Sums of squares for a spin-½ chain with XXX, XXZ, ZXX and X terms

Each site n ∈ ℤ has a spin ½, with Pauli matrices Xₙ, Yₙ, Zₙ, and

H = Σₙ [XₙXₙ₊₁Xₙ₊₂ + XₙXₙ₊₁Zₙ₊₂ + ZₙXₙ₊₁Xₙ₊₂ + Xₙ].

Bound the ground-state energy per site, e, by writing H as a constant plus squares.

Bounds are rounded outwards (lower ones down, upper ones up), but values after ≈ are rounded to the nearest. Gaps come from the printed numbers.

Term by term, e ≥ −4. Anticommuting terms do better, with a term shared among its translates where that helps: (X₁X₂Z₃ + X₃)² = 2 and (X₁X₂X₃ + (1/3)Z₁X₂X₃ + (1/3)Z₂X₃X₄ + (1/3)Z₃X₄X₅)² = 4/3, so e ≥ −√2 − √(4/3) ≥ −2.569.

A square A†A has a nonnegative mean, and a Pauli string's lies in [−1, 1]. Write ≃ for equality once summed over translates.
A = 9 + 8X₃ + 2X₁X₂Z₃ + 2Z₃X₄X₅ has A†A = 153 + 144X₃ + 36X₁X₂Z₃ + 36Z₃X₄X₅ + 8X₁X₂X₄X₅ ≃ 153 + 144X₁ + 36X₁X₂Z₃ + 36Z₁X₂X₃ + 8X₁X₂X₄X₅.
B = 8 + 3X₁X₂Z₃ + 3X₂X₃Z₄ + 6X₃X₄X₅ + 3X₃X₄Z₅ has B†B = 127 + 48X₁X₂Z₃ + 48X₂X₃Z₄ + 96X₃X₄X₅ + 48X₃X₄Z₅ ≃ 127 + 96X₁X₂X₃ + 144X₁X₂Z₃.
C = 8 + 6X₁X₂X₃ + 3Z₁X₂X₃ + 3Z₂X₃X₄ + 3Z₃X₄X₅ has C†C = 127 + 96X₁X₂X₃ + 48Z₁X₂X₃ + 48Z₂X₃X₄ + 48Z₃X₄X₅ ≃ 127 + 96X₁X₂X₃ + 144Z₁X₂X₃.
The summand of H is then ≃ (1/144) A†A + (1/192) B†B + (1/192) C†C − 229/96 − (1/18) X₁X₂X₄X₅, so e ≥ −229/96 − 1/18 = −703/288 ≈ −2.4410.

Matrix-product states of bond dimension χ give e ≤ −2.3953 (χ = 2), −2.40244 (χ = 4) and −2.40246 (χ = 8 to 32). From its unrounded means, the best has ⟨A†A⟩ = 0.47, ⟨B†B⟩ = 2.0 and ⟨C†C⟩ = 2.0. With their weights these contribute 0.0033 + 0.0104 + 0.0104 = 0.0241 to its excess of about 0.0385 over −703/288, and the leftover strings the rest. The best product state found has −2.37354, which puts the correlation energy at about 0.02892. Gaps to −2.40246 below are fractions of that.

A semidefinite program finds the best squares built from all strings, of limited length, in a window of sites, with leftover terms of H bounded by their size:

most factors | most sites spanned | window | strings | e ≥ | gap | time
1 | 1 | 4 | 13 | −4 | 55× | 0.01 s
1 | 1 | 12 | 37 | −4 | 55× | 0.02 s
2 | 2 | 4 | 40 | −2.450 | 164% | 0.02 s
2 | 2 | 10 | 112 | −2.418 | 54% | 0.3 s
2 | 3 | 6 | 100 | −2.40335 | 3.1% | 0.2 s
3 | 3 | 4 | 112 | −2.450 | 164% | 0.1 s
3 | 3 | 6 | 208 | −2.40312 | 2.3% | 2 s
2 | 3 | 10 | 184 | −2.40265 | 0.66% | 2 s

So −2.40265 ≤ e ≤ −2.40246. The lower bound comes from the row (2, 3, 10), by a separate certificate that is not printed. The row (2, 3, 6) falls from −2.40335 to −2.4036 when the squares may not use Xₙ anywhere, −2.4035 without XₙZₙ₊₁, −2.4035 without ZₙXₙ₊₁, −2.4035 without YₙXₙ₊₁, −2.4035 without XₙYₙ₊₁, −2.4035 without Zₙ, −2.40344 without XₙXₙ₊₁ and −2.40343 without XₙXₙ₊₂. Other strings, which it uses no more than these, were not tested.

uncertified mean | best row's optimum | trial state
XₙXₙ₊₁Xₙ₊₂ | −0.794 | −0.794
XₙXₙ₊₁Zₙ₊₂ | −0.339 | −0.338
ZₙXₙ₊₁Xₙ₊₂ | −0.339 | −0.338
Xₙ | −0.931 | −0.931
XₙXₙ₊₁Xₙ₊₃Xₙ₊₄ | 0.742 | 0.742